Frustration among 13 commuting Pauli strings on six qubits

Each site has a spin ½ with Pauli matrices X, Y, Z, and a string is a product of these. Using the relations among its commuting terms, find the lowest eigenvalue E₀ of
  (a) H = 2X₁X₂ + 2Z₅Z₆ − Z₁Z₂X₃ + 2Y₁Y₂X₃ − X₁Z₃Z₄ − 2X₂Z₃Z₄ + 2X₃X₄Z₅ − Z₄Y₅Y₆ + Z₄X₅X₆ − 2Z₁Y₂Y₃Z₄ − 2X₁X₂Z₅Z₆ + X₂Y₃Y₄Z₆ − 2X₃Y₄X₅Y₆
  (b) H = 3Y₁Z₂ + 4Z₅X₆ − 4X₁X₂Z₃ − 3Z₁Y₂Z₃ − 2Y₁X₃X₄ − 2Z₂X₃X₄ − 5Z₃Z₄Z₅ − 3Z₃Z₄X₆ − 2X₄X₅Y₆ − 4X₁Y₂Y₃X₄ + 4Y₁Z₂Z₅X₆ − 5Z₂Y₃Y₄X₆ − 3Z₃Y₄Y₅Y₆
  (c) H = 4Z₁X₂ − 4Z₅X₆ − 4Y₁Y₂Z₃ − 5X₁Z₂Z₃ + 2Z₁X₃Z₄ − 4X₂X₃Z₄ − 2Z₃X₄Z₅ − 3Z₄X₅Z₆ − 3X₁Y₂Y₃Z₄ − 5Y₁Y₂X₄X₆ − 3X₂Y₃Y₄Z₅ + 4X₂Y₃Y₄X₆ + 3Z₃Y₄X₅Y₆
  (d) H = −Z₁Z₂ − Z₅X₆ + 2X₁X₂Z₃ + Y₁Y₂Z₃ + Z₁Y₃X₄ − Z₃Z₄X₆ + X₄X₅Z₆ − 2X₁Y₂X₃X₄ − X₁X₂Z₄Z₅ − Z₁X₃Y₄Z₅ − Z₁X₃Y₄X₆ − Z₁Y₃Y₅Y₆ − 2Z₃Y₄Y₅Z₆

(a) Give each string the sign that H favours: g₁ = −X₁X₂, g₂ = −Z₅Z₆, g₃ = Z₁Z₂X₃, g₄ = −Y₁Y₂X₃, g₅ = X₁Z₃Z₄, g₆ = X₂Z₃Z₄, g₇ = −X₃X₄Z₅, g₈ = Z₄Y₅Y₆, g₉ = −Z₄X₅X₆, g₁₀ = Z₁Y₂Y₃Z₄, g₁₁ = X₁X₂Z₅Z₆, g₁₂ = −X₂Y₃Y₄Z₆, g₁₃ = X₃Y₄X₅Y₆. With the projectors uₖ = (1 − gₖ)/2,
  H = −21 + 4u₁ + 4u₂ + 2u₃ + 4u₄ + 2u₅ + 4u₆ + 4u₇ + 2u₈ + 2u₉ + 4u₁₀ + 4u₁₁ + 2u₁₂ + 4u₁₃.

Where a product is −1, at least one factor is −1. Among the frustrated products are
  g₁g₅g₆ = (−X₂Z₃Z₄)(X₂Z₃Z₄) = −1, so u₁ + u₅ + u₆ ≥ 1
  g₂g₈g₉ = (Z₄X₅X₆)(−Z₄X₅X₆) = −1, so u₂ + u₈ + u₉ ≥ 1
  g₁g₄g₆g₁₀ = (−Z₁Z₂X₃)(X₂Z₃Z₄)(Z₁Y₂Y₃Z₄) = (−Z₁Y₂Y₃Z₄)(Z₁Y₂Y₃Z₄) = −1, so u₁ + u₄ + u₆ + u₁₀ ≥ 1
  g₂g₃g₄g₁₁ = (−Z₁Z₂X₃Z₅Z₆)(−Y₁Y₂X₃)(X₁X₂Z₅Z₆) = (−X₁X₂Z₅Z₆)(X₁X₂Z₅Z₆) = −1, so u₂ + u₃ + u₄ + u₁₁ ≥ 1
With weights 2, 2, 2 and 2 they add up to 4u₁ + 4u₂ + 2u₃ + 4u₄ + 2u₅ + 4u₆ + 2u₈ + 2u₉ + 2u₁₀ + 2u₁₁ ≥ 8. No coefficient exceeds H's, so E₀ ≥ −21 + 8 = −13.

The strings g₁, g₂, g₃, g₅, g₇ and g₈ are independent, so some state has g₁ = g₂ = g₃ = g₇ = g₈ = 1, g₅ = −1. In it
  g₄ = −g₁g₃ = −1
  g₆ = −g₁g₅ = 1
  g₉ = −g₂g₈ = −1
  g₁₀ = −g₁g₃g₅ = 1
  g₁₁ = g₁g₂ = 1
  g₁₂ = −g₁g₂g₅g₇ = 1
  g₁₃ = g₇g₈ = 1
It pays for g₄, g₅ and g₉, and has energy −21 + 4 + 2 + 2 = −13. The bounds meet, so E₀ = −13.

(b) Let g₁ = −Y₁Z₂, g₂ = −Z₅X₆, g₃ = X₁X₂Z₃, g₄ = Z₁Y₂Z₃, g₅ = Y₁X₃X₄, g₆ = Z₂X₃X₄, g₇ = Z₃Z₄Z₅, g₈ = Z₃Z₄X₆, g₉ = X₄X₅Y₆, g₁₀ = X₁Y₂Y₃X₄, g₁₁ = −Y₁Z₂Z₅X₆, g₁₂ = Z₂Y₃Y₄X₆, g₁₃ = Z₃Y₄Y₅Y₆. Then
  H = −44 + 6u₁ + 8u₂ + 8u₃ + 6u₄ + 4u₅ + 4u₆ + 10u₇ + 6u₈ + 4u₉ + 8u₁₀ + 8u₁₁ + 10u₁₂ + 6u₁₃.

Among the frustrated products are
  g₁g₂g₁₁ = (Y₁Z₂Z₅X₆)(−Y₁Z₂Z₅X₆) = −1, so u₁ + u₂ + u₁₁ ≥ 1
  g₁g₅g₆ = (−Z₂X₃X₄)(Z₂X₃X₄) = −1, so u₁ + u₅ + u₆ ≥ 1
  g₂g₇g₈ = (−Z₃Z₄X₆)(Z₃Z₄X₆) = −1, so u₂ + u₇ + u₈ ≥ 1
  g₇g₉g₁₃ = (−Z₃Y₄Y₅Y₆)(Z₃Y₄Y₅Y₆) = −1, so u₇ + u₉ + u₁₃ ≥ 1
With weights 2, 4, 6 and 4 they add up to 6u₁ + 8u₂ + 4u₅ + 4u₆ + 10u₇ + 6u₈ + 4u₉ + 2u₁₁ + 4u₁₃ ≥ 16, so E₀ ≥ −44 + 16 = −28.

The strings g₁, g₂, g₃, g₅, g₇ and g₉ are independent, so some state has g₁ = g₉ = −1, g₂ = g₃ = g₅ = g₇ = 1. In it
  g₄ = −g₁g₃ = 1
  g₆ = −g₁g₅ = 1
  g₈ = −g₂g₇ = −1
  g₁₀ = −g₁g₃g₅ = 1
  g₁₁ = −g₁g₂ = 1
  g₁₂ = −g₁g₂g₅g₇ = 1
  g₁₃ = −g₇g₉ = 1
It pays for g₁, g₈ and g₉, and has energy −44 + 6 + 6 + 4 = −28. The bounds meet, so E₀ = −28.

(c) Let g₁ = −Z₁X₂, g₂ = Z₅X₆, g₃ = Y₁Y₂Z₃, g₄ = X₁Z₂Z₃, g₅ = −Z₁X₃Z₄, g₆ = X₂X₃Z₄, g₇ = Z₃X₄Z₅, g₈ = Z₄X₅Z₆, g₉ = X₁Y₂Y₃Z₄, g₁₀ = Y₁Y₂X₄X₆, g₁₁ = X₂Y₃Y₄Z₅, g₁₂ = −X₂Y₃Y₄X₆, g₁₃ = −Z₃Y₄X₅Y₆. Then
  H = −46 + 8u₁ + 8u₂ + 8u₃ + 10u₄ + 4u₅ + 8u₆ + 4u₇ + 6u₈ + 6u₉ + 10u₁₀ + 6u₁₁ + 8u₁₂ + 6u₁₃.

Among the frustrated products are
  g₁g₃g₄ = (−X₁Z₂Z₃)(X₁Z₂Z₃) = −1, so u₁ + u₃ + u₄ ≥ 1
  g₂g₁₁g₁₂ = (X₂Y₃Y₄X₆)(−X₂Y₃Y₄X₆) = −1, so u₂ + u₁₁ + u₁₂ ≥ 1
  g₄g₆g₉ = (−X₁Y₂Y₃Z₄)(X₁Y₂Y₃Z₄) = −1, so u₄ + u₆ + u₉ ≥ 1
  g₃g₆g₁₀g₁₂ = (Y₁Z₂Y₃Z₄)(Y₁Y₂X₄X₆)(−X₂Y₃Y₄X₆) = (X₂Y₃Y₄X₆)(−X₂Y₃Y₄X₆) = −1, so u₃ + u₆ + u₁₀ + u₁₂ ≥ 1
With weights 4, 6, 6 and 2 they add up to 4u₁ + 6u₂ + 6u₃ + 10u₄ + 8u₆ + 6u₉ + 2u₁₀ + 6u₁₁ + 8u₁₂ ≥ 18, so E₀ ≥ −46 + 18 = −28.

The strings g₁, g₂, g₃, g₅, g₇ and g₈ are independent, so some state has g₁ = g₂ = g₃ = g₅ = g₇ = g₈ = 1. In it
  g₄ = −g₁g₃ = −1
  g₆ = g₁g₅ = 1
  g₉ = g₃g₅ = 1
  g₁₀ = g₂g₃g₇ = 1
  g₁₁ = g₁g₅g₇ = 1
  g₁₂ = −g₁g₂g₅g₇ = −1
  g₁₃ = g₂g₇g₈ = 1
It pays for g₄ and g₁₂, and has energy −46 + 10 + 8 = −28. The bounds meet, so E₀ = −28.

(d) Let g₁ = Z₁Z₂, g₂ = Z₅X₆, g₃ = −X₁X₂Z₃, g₄ = −Y₁Y₂Z₃, g₅ = −Z₁Y₃X₄, g₆ = Z₃Z₄X₆, g₇ = −X₄X₅Z₆, g₈ = X₁Y₂X₃X₄, g₉ = X₁X₂Z₄Z₅, g₁₀ = Z₁X₃Y₄Z₅, g₁₁ = Z₁X₃Y₄X₆, g₁₂ = Z₁Y₃Y₅Y₆, g₁₃ = Z₃Y₄Y₅Z₆. Then
  H = −16 + 2u₁ + 2u₂ + 4u₃ + 2u₄ + 2u₅ + 2u₆ + 2u₇ + 4u₈ + 2u₉ + 2u₁₀ + 2u₁₁ + 2u₁₂ + 4u₁₃.

Among the frustrated products are
  g₁g₃g₄ = (Y₁Y₂Z₃)(−Y₁Y₂Z₃) = −1, so u₁ + u₃ + u₄ ≥ 1
  g₁₁g₁₂g₁₃ = (−Z₃Y₄Y₅Z₆)(Z₃Y₄Y₅Z₆) = −1, so u₁₁ + u₁₂ + u₁₃ ≥ 1
  g₂g₅g₆g₁₀ = (−Z₁Y₃X₄Z₅X₆)(Z₃Z₄X₆)(Z₁X₃Y₄Z₅) = (−Z₁X₃Y₄Z₅)(Z₁X₃Y₄Z₅) = −1, so u₂ + u₅ + u₆ + u₁₀ ≥ 1
  g₃g₇g₉g₁₃ = (X₁X₂Z₃X₄X₅Z₆)(X₁X₂Z₄Z₅)(Z₃Y₄Y₅Z₆) = (−Z₃Y₄Y₅Z₆)(Z₃Y₄Y₅Z₆) = −1, so u₃ + u₇ + u₉ + u₁₃ ≥ 1
With weights 2, 2, 2 and 2 they add up to 2u₁ + 2u₂ + 4u₃ + 2u₄ + 2u₅ + 2u₆ + 2u₇ + 2u₉ + 2u₁₀ + 2u₁₁ + 2u₁₂ + 4u₁₃ ≥ 8, so E₀ ≥ −16 + 8 = −8.

The strings g₁, g₂, g₃, g₅, g₆ and g₇ are independent, so some state has g₁ = g₂ = g₃ = g₆ = g₇ = 1, g₅ = −1. In it
  g₄ = −g₁g₃ = −1
  g₈ = −g₁g₃g₅ = 1
  g₉ = −g₂g₃g₆ = −1
  g₁₀ = −g₂g₅g₆ = 1
  g₁₁ = −g₅g₆ = 1
  g₁₂ = g₂g₅g₇ = −1
  g₁₃ = g₂g₆g₇ = 1
It pays for g₄, g₅, g₉ and g₁₂, and has energy −16 + 2 + 2 + 2 + 2 = −8. The bounds meet, so E₀ = −8.